Sturmian bounds for Be₂H₄¹¹⁺ as a piece of the simple cubic lattice

Nuclei 1–6, of charges 4, 1, 1, 1, 1, 4, are fixed at (0,0,0), (0,1,0), (1,1,0), (1,1,1), (1,2,0) and (2,1,1), in units of 0.5. An electron in ℝ³, at distances r₁, …, r₆ from them, has H = −½Δ − 4/r₁ − 1/r₂ − 1/r₃ − 1/r₄ − 1/r₅ − 4/r₆ in atomic units. We enclose its ground energy E.

Bounds are rounded outwards (lower ones down, upper ones up), and the ratios Mv/v up for E's lower bound and down for its upper one. Gaps and percentages of −E come from the printed bounds.

The point group is C₁, and no two sites are equivalent. The table gives the distances Rᵢⱼ, the potential of the other charges Zⱼ, and ⟨H⟩ (rounded up) in each nucleus's own 1s orbital. Distances, overlaps and matrices are shown rounded, but used unrounded.
site | to 1 | to 2 | to 3 | to 4 | to 5 | to 6 | Σ Zⱼ/Rᵢⱼ | 1s energy
1 | 0 | 0.5 | 0.707 | 0.866 | 1.12 | 1.22 | 8.73 | −16.5
2 | 0.5 | 0 | 0.5 | 0.707 | 0.707 | 1.12 | 16.4 | −9.40
3 | 0.707 | 0.5 | 0 | 0.5 | 0.5 | 0.707 | 17.3 | −9.80
4 | 0.866 | 0.707 | 0.5 | 0 | 0.707 | 0.5 | 17.4 | −9.73
5 | 1.12 | 0.707 | 0.5 | 0.707 | 0 | 0.866 | 13.0 | −8.91
6 | 1.22 | 1.12 | 0.707 | 0.5 | 0.866 | 0 | 8.73 | −16.5
Site 1 gives E ≤ −16.5, and merging all 12 units of charge gives E ≥ −72.

In the inner product of −½Δ + k²/2, k/rᵢ = Σₙ Pᵢₙ/n, where Pᵢₙ projects on the n² Sturmians of shell n about site i (hydrogen orbitals, all with exponent k). So H ≥ −k²/2 exactly when K = Σ ZᵢPᵢₙ/n is at most k (Birman–Schwinger). Past shell N, replacing 1/n by 1/(N+1) raises K and gives a lower bound on E, while replacing it by 0 gives an upper bound. As Σₙ Pᵢₙ = 1, either leaves a finite matrix.

For N = 1, K ≤ 6 + ½Σ ZᵢPᵢ₁, and that sum's nonzero eigenvalues are those of Mᵢⱼ = S(Rᵢⱼ)Zⱼ, with the overlap S(R) = (1+kR)e^(−kR). For a positive v, the top one lies between the least and greatest (Mv)ᵢ/vᵢ (Collatz–Wielandt). At k = 8.1, S(0.5) = 0.088, S(0.707) = 0.022, S(0.866) = 0.0072, S(1.12) = 0.0012 and S(1.22) = 0.00054. Here are M and a v:
M | 1 | 2 | 3 | 4 | 5 | 6 | v | Mv/v
1 | 4 | 0.088 | 0.022 | 0.007 | 0.001 | 0.002 | 1 | 4.121
2 | 0.352 | 1 | 0.088 | 0.022 | 0.022 | 0.005 | 1 | 1.489
3 | 0.088 | 0.088 | 1 | 0.088 | 0.088 | 0.088 | 1 | 1.440
4 | 0.029 | 0.022 | 0.088 | 1 | 0.022 | 0.352 | 1 | 1.513
5 | 0.005 | 0.022 | 0.088 | 0.022 | 1 | 0.029 | 1 | 1.166
6 | 0.002 | 0.001 | 0.022 | 0.088 | 0.007 | 4 | 1 | 4.121
So K ≤ 6 + 4.121/2 ≤ 8.1, and E ≥ −32.805.
For the upper bound, K ≥ Σ ZᵢPᵢ₁. At k = 4.4, S(0.5) = 0.355, S(0.707) = 0.183, S(0.866) = 0.106, S(1.12) = 0.043 and S(1.22) = 0.029. Here are M and a v:
M | 1 | 2 | 3 | 4 | 5 | 6 | v | Mv/v
1 | 4 | 0.355 | 0.183 | 0.106 | 0.043 | 0.117 | 7 | 4.497
2 | 1.418 | 1 | 0.355 | 0.183 | 0.183 | 0.173 | 4 | 4.413
3 | 0.733 | 0.355 | 1 | 0.355 | 0.355 | 0.733 | 4 | 4.450
4 | 0.426 | 0.183 | 0.355 | 1 | 0.183 | 1.418 | 4 | 4.856
5 | 0.173 | 0.183 | 0.355 | 0.183 | 1 | 0.426 | 2 | 4.537
6 | 0.117 | 0.043 | 0.183 | 0.355 | 0.106 | 4 | 7 | 4.479
So K reaches 4.413 ≥ 4.4, and E ≤ −9.68.

More shells, with k tuned, give these bounds in interval arithmetic.
N | functions | tail 12/(N+1) | lower | upper | gap/(−E) | time
1 | 6 | 6 | −32.1 | −9.9 | 125% | 40 ms
2 | 30 | 4 | −22.9 | −12.9 | 56% | 40 ms
3 | 84 | 3 | −19.7 | −15.5 | 24% | 50 ms
4 | 180 | 12/5 | −18.7 | −16.8 | 11% | 0.1 s
6 | 546 | 12/7 | −18.13 | −17.55 | 3.3% | 0.5 s
8 | 1224 | 4/3 | −18.01 | −17.73 | 1.6% | 2.8 s
9 | 1710 | 6/5 | −17.98 | −17.77 | 1.2% | 4.4 s
From N = 6 to 9 the gap falls like N^−2.5. The upper bound passes site 1's −16.5 by N = 4. An uncertified Ritz calculation in 330 Gaussians gives −17.90.

A cut only misprices the weight beyond it. Here, uncertified, are the N = 9 trial state's weights ⟨Pᵢₙ⟩ in percent, the Gaussians' ⟨1/rᵢ⟩ = −∂E/∂Zᵢ, and the same derivative of the N = 2 lower bound.
site | n=1 | 2 | 3 | 4 | 5 | n>5 | ⟨1/rᵢ⟩ | at N=2
1 | 32.5 | 16.2 | 14.5 | 14.2 | 10.2 | 12.4 | 2.16 | 4.18
2 | 12.8 | 30.7 | 23.2 | 13.1 | 9.4 | 10.8 | 1.68 | 2.35
3 | 18.0 | 34.9 | 25.6 | 11.8 | 2.9 | 6.8 | 1.91 | 2.26
4 | 20.1 | 35.5 | 22.1 | 12.2 | 3.0 | 7.1 | 1.97 | 2.38
5 | 3.1 | 16.4 | 32.8 | 23.6 | 8.6 | 15.5 | 1.26 | 2.13
6 | 34.2 | 16.9 | 14.4 | 13.0 | 9.3 | 12.2 | 2.23 | 4.19
So ⟨−½Δ⟩ ≈ −17.90 + 4×2.16 + 1.68 + 1.91 + 1.97 + 1.26 + 4×2.23 ≈ 6.5. Cutting only some sites from 6 shells to 2 drops the lower bound from −18.13 to −20.29 for {1} (12% of −E), −20.29 for {6} (12%), −18.48 for {5} (2.0%), −18.42 for {2} (1.6%), −18.32 for {4} (1.1%) and −18.31 for {3} (1.0%).

Taking one nucleus away, with the others fixed, releases its repulsion less the rise in E:
removed | N | new E | repulsion lost | net energy released
1 | 8 | [−13.75, −13.60] | [34.91, 34.92] | [30.53, 30.90]
2 | 8 | [−16.58, −16.29] | [16.40, 16.41] | [14.71, 15.22]
3 | 8 | [−16.22, −15.90] | [17.31, 17.32] | [15.23, 15.77]
4 | 8 | [−16.28, −15.97] | [17.44, 17.45] | [15.43, 15.96]
5 | 8 | [−16.79, −16.52] | [13.02, 13.03] | [11.56, 12.05]
6 | 8 | [−13.75, −13.60] | [34.91, 34.92] | [30.53, 30.90]
These bounds don't decide whether losing 1 or 6 releases most.